Bottom of the lowest band, from local energies, in a body-centred orthorhombic lattice with space group Iba2

A particle in the infinite continuum has H = −∇² + V, where

V = −0.6 C₁ − 0.4 C₂ + 0.3 C₃
C₁ = cos x cos y
C₂ = sin 2x sin y cos z
C₃ = sin 2z

The coordinates are the phases bᵢ·r of the conventional cell's reciprocal basis, so ∇² = ∂x² + 1.5∂y² + 2∂z², with energies in units of ħ²b₁²/2m. Reciprocal vectors G = (h, j, l) have integer entries with h + j + l even, and |G|² = h² + 1.5j² + 2l². Bound the least energy E₀, which is measured from V's mean.

Bounds are rounded outwards (lower ones down, upper ones up). Percentages come from the printed numbers.

Term by term V ≥ −(0.6×1 + 0.4×1 + 0.3×1) = −1.3, and subdividing the cell proves V ≥ v = −0.901. To improve on E₀ ≥ −0.901, write H = (∇ + ∇S)†·(∇ + ∇S) + ε, with S real and periodic. Here ε = V + ∇²S − |∇S|² is the local energy of exp(−S). The first term is nonnegative and annihilates exp(−S), so min ε ≤ E₀ ≤ max ε (Barta).

Build S from C₁, C₂ and C₃. Each symmetrized wave C below has −∇²C = tC, so its coefficient in ∇Cᵢ·∇Cⱼ is that in CᵢCⱼ times (tᵢ + tⱼ − t)/2.

wave | t | size at most
C₁ | 2.5 | 1
C₂ | 7.5 | 1
C₃ | 8 | 1
C₄ = cos 2x | 4 | 1
C₅ = cos 2y | 6 | 1
C₆ = sin 2x sin y sin z | 7.5 | 1
C₇ = cos 2z | 8 | 1
C₈ = sin x sin 2y cos z | 9 | 1
C₉ = cos 2x cos 2y | 10 | 1
C₁₀ = cos x cos y sin 2z | 10.5 | 1
C₁₁ = cos 2y cos 2z | 14 | 1
C₁₂ = cos 4x | 16 | 1
C₁₃ = sin 3x sin 2y cos z | 17 | 1
C₁₄ = cos 4x cos 2y | 22 | 1
C₁₅ = sin 2x sin y sin 3z | 23.5 | 1
C₁₆ = cos 4x cos 2z | 24 | 1
C₁₇ = cos 4x cos 2y cos 2z | 30 | 1
C₁₈ = cos 4z | 32 | 1

C₁² = 1/4 + (1/4) C₄ + (1/4) C₅ + (1/4) C₉, so |∇C₁|² = 5/8 + (1/8) C₄ − (1/8) C₅ − (5/8) C₉
C₁C₂ = (1/4) C₈ + (1/4) C₁₃, so ∇C₁·∇C₂ = (1/8) C₈ − (7/8) C₁₃
C₁C₃ = C₁₀, so ∇C₁·∇C₃ = 0
C₂² = 1/8 − (1/8) C₅ + (1/8) C₇ − (1/8) C₁₁ − (1/8) C₁₂ + (1/8) C₁₄ − (1/8) C₁₆ + (1/8) C₁₇, so |∇C₂|² = 15/16 − (9/16) C₅ + (7/16) C₇ − (1/16) C₁₁ + (1/16) C₁₂ − (7/16) C₁₄ + (9/16) C₁₆ − (15/16) C₁₇
C₂C₃ = (1/2) C₆ + (1/2) C₁₅, so ∇C₂·∇C₃ = 2 C₆ − 2 C₁₅
C₃² = 1/2 − (1/2) C₁₈, so |∇C₃|² = 4 + 4 C₁₈

For S = s₁C₁ + s₂C₂ + s₃C₃, ε has mean −0.625 s₁² − 0.9375 s₂² − 4 s₃², and its terms include C₁ times −0.6 − 2.5 s₁, C₂ times −0.4 − 7.5 s₂ and C₃ times 0.3 − 8 s₃.

The coefficients −0.24, −4/75 and 0.0375 would make ∇²S cancel V. Tuned for a term-by-term estimate, S = −0.24 C₁ − 0.053 C₂ + 0.037 C₃ gives
ε = −0.0441094375 − 0.0025 C₂ + 0.004 C₃ − 0.0072 C₄ + 0.0087800625 C₅ + 0.007844 C₆ − 0.0012289375 C₇ − 0.00318 C₈ + 0.036 C₉ + 0.0001755625 C₁₁ − 0.0001755625 C₁₂ + 0.02226 C₁₃ + 0.0012289375 C₁₄ − 0.007844 C₁₅ − 0.0015800625 C₁₆ + 0.0026334375 C₁₇ − 0.005476 C₁₈.
The waves add up to at most 0.11211 in size, so E₀ ≥ −0.1563.

Tuned for the true minimum, S = −0.22 C₁ − 0.051 C₂ + 0.037 C₃ gives
ε = −0.0381644375 − 0.05 C₁ − 0.0175 C₂ + 0.004 C₃ − 0.00605 C₄ + 0.0075130625 C₅ + 0.007548 C₆ − 0.0011379375 C₇ − 0.002805 C₈ + 0.03025 C₉ + 0.0001625625 C₁₁ − 0.0001625625 C₁₂ + 0.019635 C₁₃ + 0.0011379375 C₁₄ − 0.007548 C₁₅ − 0.0014630625 C₁₆ + 0.0024384375 C₁₇ − 0.005476 C₁₈.
At (0, π/2, 0), ε ≈ −0.0940, and subdivision proves −0.1018 ≤ ε ≤ 0.055 everywhere.

Since min ε is concave in S, it can be maximized numerically, and then proved by subdivision. The listed waves join S in order of their terms' sizes in the last ε above. The shortfall is measured from the upper end of −0.044033 ≤ E₀ ≤ −0.044032, which Ritz's method and a Schur complement give in 475 fully symmetric functions (the ground state is positive, so it has that symmetry).

waves in S | rounded coefficients of C₁, C₂, C₃ | E₀ ≥ | relative shortfall | time
C₁, C₂ and C₃ | −0.22, −0.051, 0.037 | −0.1017 | 131% | 0.1 s
+ C₉, C₁₃ | −0.23, −0.052, 0.037 | −0.0750 | 70% | 0.1 s
+ C₅, C₆, C₁₅ | −0.24, −0.053, 0.037 | −0.0633 | 44% | 0.2 s
+ C₄, C₈, C₁₆, C₁₇, C₁₈ | −0.24, −0.053, 0.037 | −0.0480 | 9.0% | 1.3 s
+ C₇, C₁₀, C₁₁, C₁₂, C₁₄ | −0.24, −0.053, 0.037 | −0.0470 | 6.7% | 1.5 s
+ 18 more from the previous row's ε | −0.24, −0.053, 0.037 | −0.04460 | 1.3% | 0.9 s

Add one wave to C₁, C₂ and C₃ and optimize again, for six of the 15 others. C₄ with a rounded coefficient of −0.0030 gives E₀ ≥ −0.0900 (removing 20% of the shortfall), C₅ with 0.0023 gives −0.0884 (23%) and C₉ with 0.0037 gives −0.0751 (46%). C₆, C₁₃ and C₁₅ each remove little or nothing.

Second-order perturbation theory gives −0.6²×(1/4)/2.5 − 0.4²×(1/8)/7.5 − 0.3²×(1/2)/8 ≈ −0.044292, which is provably too low, by about 0.59% of |E₀|.